Casimir bounds for a Heisenberg magnet on an infinite decorated chain of four sites per cell

Site i has spin sᵢ and spin vector Sᵢ (ħ = 1). H is the sum of h over all shifts of the site numbers by multiples of 4. Enclose the ground-state energy per cell, e₀, for
  (a) h = 2S₁·S₄ + 2S₂·S₃ + 4S₂·S₄ + S₂·S₆ + 4S₃·S₆ + 2S₃·S₇ + S₃·S₈, with all spins 3/2
  (b) h = S₁·S₄ + S₂·S₃ + S₂·S₄ + S₂·S₆ + S₃·S₆ + S₃·S₇ + S₃·S₈, with spin 3/2 on sites 1 and 4; 1/2 on sites 2 and 3

(a) Giving each term its own lowest eigenvalue, e₀ ≥ −60. Larger blocks can do better, and the addition of angular momenta solves some of them. Translates of a term count as the same term.

If the spins of two groups of sites add up to p ≥ q, the scalar product of their spin vectors is at least −q(p + 1). Allowing stars (a site with some of its neighbours), write h as the sum of the left sides in
  S₆·S₃ ≥ −(3/2)·(5/2) = −15/4
  S₆·(S₃ + S₈) ≥ −(3/2)·4 = −6
  (1/2)S₆·(S₃ + S₇ + S₈) ≥ −(1/2)·(3/2)·(11/2) = −33/8
  (1/2)S₆·(S₂ + S₃ + S₇ + S₈ + S₁₀) ≥ −(1/2)·(3/2)·(17/2) = −51/8
  S₇·(S₃ + S₆ + S₁₀ + S₁₁ + S₁₂) ≥ −(3/2)·(17/2) = −51/4
  2S₄·(S₁ + S₂) ≥ −2·(3/2)·4 = −12
The shared terms add up: 1 + 1 + 1/2 + 1/2 + 1 = 4 for S₃·S₆; 1 + 1/2 + 1/2 + 2 = 4 for S₂·S₄; 1/2 + 1/2 + 1 = 2 for S₂·S₃; (1/2)·2 = 1 for S₂·S₆; 1·2 = 2 for S₃·S₇. So e₀ ≥ −45.

Over all pairs of a group with total spin S, Σ Sᵢ·Sⱼ = [S(S+1) − Σ sᵢ(sᵢ+1)]/2. Allowing fully connected groups, write h as the sum of the left sides in
  (1/2)S₆·(S₃ + S₈) ≥ −(1/2)·(3/2)·4 = −3
  (1/2)S₆·(S₂ + S₃ + S₈ + S₁₀) ≥ −(1/2)·(3/2)·7 = −21/4
  2S₄·(S₁ + S₂) ≥ −12
  2[S₃·S₆ + S₃·S₇ + S₆·S₇] ≥ 2(3/4 − 3·(15/4))/2 = −21/2
  S₃·S₆ + S₃·S₈ + S₆·S₈ ≥ (3/4 − 3·(15/4))/2 = −21/4
Here 1/2 + 1/2 + 2 + 1 = 4 for S₃·S₆, S₂·S₄; (1/2)·2 = 1 for S₂·S₆. So e₀ ≥ −36. Allowing bipartite blocks (two groups with every bond between them) gains nothing.

For an upper bound, take the state, repeated every four sites, with
  S₅ + S₆ (spin 3) and S₃ + S₈ (spin 3) coupled to spin 0, with scalar product −12
In a group of sites at its largest spin p, Sᵢ acts as sᵢ/p times the group's spin, and an inner bond gives sᵢsⱼ. A bond between separate factors of the state gives ⟨Sᵢᶻ⟩⟨Sⱼᶻ⟩. This gives ⟨h⟩ = 2·(−3) + 4·(−3) + 4·(−3) + 9/4 = −111/4 = −27.75.

Hence −36 ≤ e₀ ≤ −27.75, a gap of 30% of the trial energy's depth below the spectrum's mean (at 0).

(b) Term by term, e₀ ≥ −37/4.

Allowing stars, write h as the sum of the left sides in
  (1/2)S₁·S₄ ≥ −(1/2)·(3/2)·(5/2) = −15/8
  (1/2)S₆·(S₂ + S₃ + S₇ + S₈ + S₁₀) ≥ −(1/2)·(1/2)·(9/2) = −9/8
  (1/2)S₇·(S₃ + S₆ + S₁₀ + S₁₁ + S₁₂) ≥ −9/8
  (1/2)S₈·(S₃ + S₅ + S₆) ≥ −(1/2)·(3/2)·(7/2) = −21/8
Here 1/2 + 1/2 = 1 for S₁·S₄, S₃·S₆, S₂·S₃, S₂·S₄, S₃·S₈; (1/2)·2 = 1 for S₂·S₆, S₃·S₇. So e₀ ≥ −27/4 = −6.75.

Allowing fully connected groups, write h as the sum of the left sides in
  (1/4)S₁·S₄ ≥ −(1/4)·(3/2)·(5/2) = −15/16
  (1/4)S₆·(S₂ + S₈ + S₁₀) ≥ −(1/4)·(1/2)·(7/2) = −7/16
  (1/4)S₇·(S₃ + S₁₁ + S₁₂) ≥ −7/16
  (3/4)S₈·(S₃ + S₅ + S₆) ≥ −(3/4)·(3/2)·(7/2) = −63/16
  (1/2)[S₂·S₃ + S₂·S₆ + S₃·S₆] ≥ (1/2)(3/4 − 3·(3/4))/2 = −3/8
  (1/2)[S₃·S₆ + S₃·S₇ + S₆·S₇] ≥ −3/8
Here 1/4 + 3/4 = 1 for S₁·S₄, S₂·S₄, S₃·S₈; (1/4)·2 + 1/2 = 1 for S₂·S₆, S₃·S₇; 1/2 + 1/2 = 1 for S₂·S₃, S₃·S₆. So e₀ ≥ −13/2 = −6.5. Allowing bipartite blocks gains nothing.

For an upper bound, take the state, repeated every eight sites, with
  S₃ + S₅ + S₆ (spin 5/2) and S₈ coupled to spin 1 up, with scalar product −21/4 and ⟨S₃ᶻ⟩ = ⟨S₆ᶻ⟩ = 7/20, ⟨S₅ᶻ⟩ = 21/20, ⟨S₈ᶻ⟩ = −3/4
  S₇ + S₉ + S₁₀ (spin 5/2) and S₁₂ coupled to spin 1 down, with scalar product −21/4 and ⟨S₇ᶻ⟩ = ⟨S₁₀ᶻ⟩ = −7/20, ⟨S₉ᶻ⟩ = −21/20, ⟨S₁₂ᶻ⟩ = 3/4
The moments follow from a rule: if spins p and q are coupled to total spin S with Sᶻ = S, the first has the mean z component [S(S+1) + p(p+1) − q(q+1)]/(2S + 2). Two cells give e₀ ≤ [−63/20 + (−7/20)·(7/20) − 21/20 + (−7/20)·(7/20) + 1/4 + (7/20)·(−7/20) − 21/20 − 63/20 + (7/20)·(−7/20) − 21/20 + (7/20)·(−7/20) + 1/4 + (−7/20)·(7/20) − 21/20]/2 = −5.3675.

Hence −6.5 ≤ e₀ ≤ −5.3675, a gap of 21% of the trial energy's depth below the spectrum's mean (at 0).